Three quarks of masses 2, 8 and 15 with a Coulomb strength of 1/4

In the 3D continuum (ħ = 1), with no exchange symmetry imposed, H = p₁²/4 + p₂²/16 + p₃²/30 + Σ (rᵢⱼ − 1/(4rᵢⱼ)). Bound the lowest energy E at zero total momentum.

Final and intermediate bounds are rounded outwards (lower ones down, upper ones up), with their coefficients rounded in the safe direction. Gaps come from the printed numbers.

1. Sharing the kinetic energy. Each of these momenta is conjugate to its pair's separation, and is squared using p₁ + p₂ + p₃ = 0:
k₁₂ = 3p₁/4 − p₂/4, k₁₂² = 3p₁²/4 + p₂²/4 − 3p₃²/16
k₁₃ = 0.8p₁ − p₃/5, k₁₃² = 0.8p₁² − 0.16p₂² + p₃²/5
k₂₃ = 0.6p₂ − 0.4p₃, k₂₃² = −0.24p₁² + 0.6p₂² + 0.4p₃²
The kinetic energy is at least 0.173k₁₂² + 0.173k₁₃² + 0.0779k₂₃², term by term:
p₁²: (3/4)·0.173 + 0.8·0.173 − 0.24·0.0779 ≤ 1/4
p₂²: (1/4)·0.173 − 0.16·0.173 + 0.6·0.0779 ≤ 1/16
p₃²: −(3/16)·0.173 + 0.2·0.173 + 0.4·0.0779 ≤ 1/30

2. The pairs. H is at least the sum of three pair Hamiltonians, each its ak² plus its potential. If φu > 0 and Q = r(h − ε)(φu)/φ ≥ 0, then h ≥ ε, by Barta's inequality. The polynomial u is the series solution of Q = 0, cut off and rounded down.
As 0.173 ≥ 1/5.79, pairs 12 and 13 are each at least h/5.79, with h = −∇² − 1.4475/r + 5.79r.
ε = 5.00, φ = exp(−3.8r): Q = −ru″ − (2 − 7.6r)u′ + (6.1525 − 19.44r + 5.79r²)u.
Then u = 1 + 3.07r + 3.79r² + 2.25r³ gives Q ≥ 0.0125 + 0.04017r + 0.03517r² + 9.240r³ − 21.80r⁴ + 13.02r⁵ ≥ 0, as 21.80² ≤ 4·9.240·13.02.
As 0.0779 ≥ 1/12.9, pair 23 is at least h/12.9, with h = −∇² − 3.225/r + 12.9r.
ε = 5.20, φ = exp(−5.3r): Q = −ru″ − (2 − 10.6r)u′ + (7.375 − 33.29r + 12.9r²)u.
Then u = 1 + 3.68r + 5.47r² + 3.89r³ gives Q ≥ 0.015 + 0.038r + 0.01805r² + 17.76r³ − 58.94r⁴ + 50.18r⁵ ≥ 0, as 58.94² ≤ 4·17.76·50.18.
So E ≥ 5.00/5.79 + 5.00/5.79 + 5.20/12.9 ≥ 2.130.

3. A Gaussian. Take ψ = exp(−(2r₁₂² + 3r₁₃² + 8r₂₃²)/2), and read its coefficients as conductances, with Laplacian
L = [5, −2, −3; −2, 10, −8; −3, −8, 11].
With node 3 grounded, its inverse is [10, 2; 2, 5]/46.
The resistances Rᵢⱼ are 11 (12), 10 (13) and 5 (23), over 46. Each component of rᵢⱼ has the variance Rᵢⱼ/2, so ⟨r⟩ = 2√(R/π) and ⟨1/r⟩ = 2/√(πR), while ⟨pᵢ²⟩ = 3Lᵢᵢ/2. The kinetic energy is (3/4)(5/2 + 10/8 + 11/15) = 3.3625, Σ⟨1/r⟩ = 2√(46/π)·(1/√11 + 1/√10 + 1/√5) ≥ 8.1501, and Σ⟨r⟩ = 2(√11 + √10 + √5)/√(46π) ≤ 1.4500.

4. The upper bound. Stretching that state by t gives ⟨H⟩ ≤ 3.3625/t² + 1.45t − 2.0375/t. At t = 1.4, E ≤ 2.291.

Result: 2.130 ≤ E ≤ 2.291. The gap is 9.4% of the trial state's kinetic energy, 3.3625/1.4² ≈ 1.72. Exact pair levels, which guided each ε, would give 2.199, and a basis of Gaussians gives 2.228 (both uncertified).

Second case. With no exchange symmetry imposed, H = p₁²/4 + p₂²/16 + p₃²/30 + Σ (rᵢⱼ − 0.4/rᵢⱼ).

1. Sharing the kinetic energy.
k₁₂ = 0.77p₁ − 0.23p₂, k₁₂² = 0.77p₁² + 0.23p₂² − 0.1771p₃²
k₁₃ = 0.8p₁ − p₃/5, k₁₃² = 0.8p₁² − 0.16p₂² + p₃²/5
k₂₃ = 0.6p₂ − 0.4p₃, k₂₃² = −0.24p₁² + 0.6p₂² + 0.4p₃²
The kinetic energy is at least 0.178k₁₂² + 0.165k₁₃² + 0.0796k₂₃², term by term:
p₁²: 0.77·0.178 + 0.8·0.165 − 0.24·0.0796 ≤ 1/4
p₂²: 0.23·0.178 − 0.16·0.165 + 0.6·0.0796 ≤ 1/16
p₃²: −0.1771·0.178 + 0.2·0.165 + 0.4·0.0796 ≤ 1/30

2. The pairs.
As 0.178 ≥ 1/5.62, pair 12 is at least h/5.62, with h = −∇² − 2.248/r + 5.62r.
ε = 3.39, φ = exp(−4r): Q = −ru″ − (2 − 8r)u′ + (5.752 − 19.39r + 5.62r²)u.
Then u = 1 + 2.876r + 3.360r² + 1.911r³ gives Q ≥ 0.000752r + 0.00908r² + 7.8687r³ − 18.172r⁴ + 10.739r⁵ ≥ 0, as 18.172² ≤ 4·7.8687·10.739.
As 0.165 ≥ 1/6.07, pair 13 is at least h/6.07, with h = −∇² − 2.428/r + 6.07r.
ε = 3.22, φ = exp(−3.5r): Q = −ru″ − (2 − 7r)u′ + (4.572 − 15.47r + 6.07r²)u.
Then u = 1 + 2.286r + 1.830r² gives Q ≥ 0.003592r + 4.6923r² − 14.435r³ + 11.108r⁴ ≥ 0, as 14.435² ≤ 4·4.6923·11.108.
As 0.0796 ≥ 1/12.6, pair 23 is at least h/12.6, with h = −∇² − 5.04/r + 12.6r.
ε = −0.45, φ = exp(−5r): Q = −ru″ − (2 − 10r)u′ + (4.96 − 24.55r + 12.6r²)u.
Then u = 1 + 2.48r + 2.09r² gives Q ≥ 0.0108r + 3.882r² − 20.07r³ + 26.33r⁴ ≥ 0, as 20.07² ≤ 4·3.882·26.33.
So E ≥ 3.39/5.62 + 3.22/6.07 − 0.45/12.6 ≥ 1.097.

3. A Gaussian. Take ψ = exp(−(2r₁₂² + 3r₁₃² + 9r₂₃²)/2), and read its coefficients as conductances, with Laplacian
L = [5, −2, −3; −2, 11, −9; −3, −9, 12].
With node 3 grounded, its inverse is [11, 2; 2, 5]/51.
The resistances Rᵢⱼ are 12 (12), 11 (13) and 5 (23), over 51. The kinetic energy is (3/4)(5/2 + 11/8 + 12/15) = 3.50625, Σ⟨1/r⟩ = 2√(51/π)·(1/√12 + 1/√11 + 1/√5) ≥ 8.3596, and Σ⟨r⟩ = 2(√12 + √11 + √5)/√(51π) ≤ 1.4247.

4. The upper bound. Stretching that state by t gives ⟨H⟩ ≤ 3.5063/t² + 1.4247t − 3.3438/t. At t = 1.25, E ≤ 1.350.

Result: 1.097 ≤ E ≤ 1.350. The gap is 11.3% of the trial state's kinetic energy, 3.50625/1.25² ≈ 2.24. Exact pair levels would give 1.174, and a basis of Gaussians gives 1.222 (both uncertified).